Bounds on the magnetization curve of the spin-1 Heisenberg antiferromagnet on a planar tiling (3³.4; 3.4.3.4.3.4.3.4.3.4.3.4), J = (1, 1/2)

Spins 1 sit on an infinite planar tiling with the polygons (3³.4; 3.4.3.4.3.4.3.4.3.4.3.4) around its vertices. Its 2D cell has seven sites (A, B1 to B6), and B1(1,0) is B1 shifted by (1,0) cells. Each cell's 18 bonds form two symmetry classes:
class 1, J₁ = 1: B1–B3, B1–B4, B2–B5, B2–B6, B3–B4, B5–B6 (making triangles)
class 2, J₂ = 1/2: A–B1, A–B1(1,0), A–B2, A–B2(1,0), A–B3(1,0), A–B3(1,−1), A–B4, A–B4(1,−1), A–B5, A–B5(0,1), A–B6(1,0), A–B6(0,1) (making a connected net)
H = Σ J Sᵢ·Sⱼ − h Σ Sᶻᵢ counts each bond once, with ħ = 1. Bound the ground-state energy per site e at every h ≥ 0, and the field h* at which all spins become polarized.

Decimal bounds and ranges are rounded outwards (lower ends down, upper ends up). Gaps and the trial energy's size come from the rounded bounds.

Let c₁, c₂ be the mean of ⟨S·S⟩ over each class, and m that of ⟨Sᶻ⟩, which by site letter is m = (1/7)m(A) + (6/7)m(B). Then e = (6/7)c₁ + (6/7)c₂ − hm. A piece with total spin T has Tᶻ ≤ T, so any rising line under its levels, plotted against T, is an operator inequality in Tᶻ. Averaged over the piece's symmetry copies, it holds for these means in any state. S₁, S₂, … are a piece's spins as listed, and a sum of spins shares its letter with its quantum number.

The bond B1–B3 has levels −2, −1, 1 at T = 0, 1, 2, so c₁ ≥ max[−2, 2m(B) − 2, 4m(B) − 3].
The bond A–B1 likewise gives c₂ ≥ max[−2, m(A) + m(B) − 2, 2m(A) + 2m(B) − 3].
(a) On the triangle {A, B1, B4}, T = S₁+S₂+S₃ gives S₁·S₂ + S₁·S₃ + S₂·S₃ = (1/2)T(T+1) − 3. Its lowest level for each T is −3, −2, 0, 3 at T = 0, 1, 2, 3, and Tᶻ averages to m(A) + 2m(B). So
  c₁ + 2c₂ ≥ max[−3, m(A) + 2m(B) − 3, 2m(A) + 4m(B) − 4, 3m(A) + 6m(B) − 6].
(b) On the bow tie {A, B1, B4, B2, B5}, K = S₂+S₃, L = S₄+S₅, M = K+L and T = S₁+M give S₁·M + S₄·S₅ + S₂·S₃ = (1/2)T(T+1) − (1/2)M(M+1) + (1/2)L(L+1) + (1/2)K(K+1) − 5. Its lowest level for each T is −5, −5, −4, −3, 1, 6 at T = 0, 1, 2, 3, 4, 5, and Tᶻ averages to m(A) + 4m(B). So
  2c₁ + 4c₂ ≥ max[−5, m(A) + 4m(B) − 6, 4m(A) + 16m(B) − 15, 5m(A) + 20m(B) − 19].
(c) The triangle {B1, B3, B4} has the levels of (a), and Tᶻ averages to 3m(B). So
  3c₁ ≥ max[−3, 3m(B) − 3, 6m(B) − 4, 9m(B) − 6].

Minimizing e under these, with c₁ ≤ 1, c₂ ≤ 1, |m(A)| ≤ 1 and |m(B)| ≤ 1, gives a broken line:
h | optimal c₁, c₂ | optimal m(A), m(B) | e ≥
0 to 3/4 | −1, −3/4 | 1/2, 0 | −3/2 − (1/14)h
3/4 to 3/2 | −3/4, −7/8 | 0, 1/4 | −39/28 − (3/14)h
3/2 to 2 | −2/3, −5/6 | 0, 1/3 | −9/7 − (2/7)h
2 to 15/7 | −1/3, −5/6 | 0, 1/2 | −1 − (3/7)h
15/7 to 39/14 | 0, −8/9 | −2/9, 2/3 | −16/21 − (34/63)h
39/14 to 9/2 | 5/8, −17/16 | −1/2, 7/8 | −3/8 − (19/28)h
9/2 to 6 | 1, −5/4 | −1, 1 | −3/14 − (5/7)h
6 to 15/2 | 1, −1/4 | 0, 1 | 9/14 − (6/7)h
above 15/2 | 1, 1 | 1, 1 | 12/7 − h
As e is concave in h, and its slope is at least −1, only the corners need proof, each by a positive combination of the inequalities. For example:
  h = 0: e = (3/7)(c₁ + 2c₂) + (3/7)c₁ ≥ −15/14 − 3/7 = −3/2
  h = 15/7: e = (3/49)(c₁ + 2c₂ − 2m(A) − 4m(B)) + (9/49)(2c₁ + 4c₂ − m(A) − 4m(B)) + (3/7)(c₁ − 2m(B)) ≥ −12/49 − 54/49 − 4/7 = −94/49
  h = 15/2: e = (3/7)(−m(B)) + (3/7)(c₁ − 4m(B)) + (3/14)(2c₁ + 4c₂ − 5m(A) − 20m(B)) ≥ −3/7 − 9/7 − 57/14 = −81/14

Trial states give upper bounds. In the cone state the spins have azimuth 0° at A, 120° at B1, 120° at B2, 0° at B3, 240° at B4, 240° at B5, 0° at B6, advancing by 120° and 240° per cell along the axes, and one polar angle θ. So e ≤ −(6/7) sin²θ + (12/7) cos²θ − h cos θ, which is least at cos θ = (7/36)h, up to 1.
State 1 has each class-1 triangle at its lowest level with T = Tᶻ = 0, and the other spins up: c₁ = −1, c₂ = 0 and m = 1/7, so e ≤ −6/7 − (1/7)h.
State 2 has each class-1 triangle at its lowest level with T = Tᶻ = 2, shared equally by its sites, and the other spins down: c₁ = 0, c₂ = −2/3 and m = 3/7, so e ≤ −4/7 − (3/7)h.
State 3 has A down and the rest up: c₁ = 1, c₂ = −1 and m = 5/7, so e ≤ −(5/7)h.
State 4 has all spins up: c₁ = 1, c₂ = 1 and m = 1, so e ≤ 12/7 − h.

The pieces are added one at a time below. Gaps are relative to 0.857, the size of the trial energy at h = 0. The last column is what the inequalities allow once e is at most the trial energy, before that is rounded.
h | e ≥ from bonds | with (a) | with (b) | with (c) | e ≤ | gap | m over its saturated value
0 | −3.429 | −2.143 | −1.929 | −1.500 | −0.857 (state 1) | 75% | ≤ 0.50
2 | −3.429 | −2.286 | −2.143 | −1.858 | −1.428 (state 3) | 50% | ≤ 0.77
4 | −4.000 | −3.286 | −3.143 | −3.090 | −2.857 (state 3) | 27% | 0.50 to 0.83
6 | −5.143 | −4.715 | −4.500 | −4.500 | −4.285 (state 4) | 25% | 0.62 to 1.00

Above h = 15/2 the lower bound equals the polarized state's energy, so h* ≤ 15/2. The cone is lower than that state up to h = 36/7. Small tilts εu, with u = 6, −1, −1, −1, −1, −1, −1 on A, B1, B2, B3, B4, B5, B6, do better. As Σ(uᵢ − uⱼ)² is 0 and 588 by class, they change a cell's energy by ε²/2 times hΣSᵢuᵢ² − ΣJSᵢSⱼ(uᵢ − uⱼ)² = 42h − 294, which is negative for h < 7. So 7.000 ≤ h* ≤ 7.500.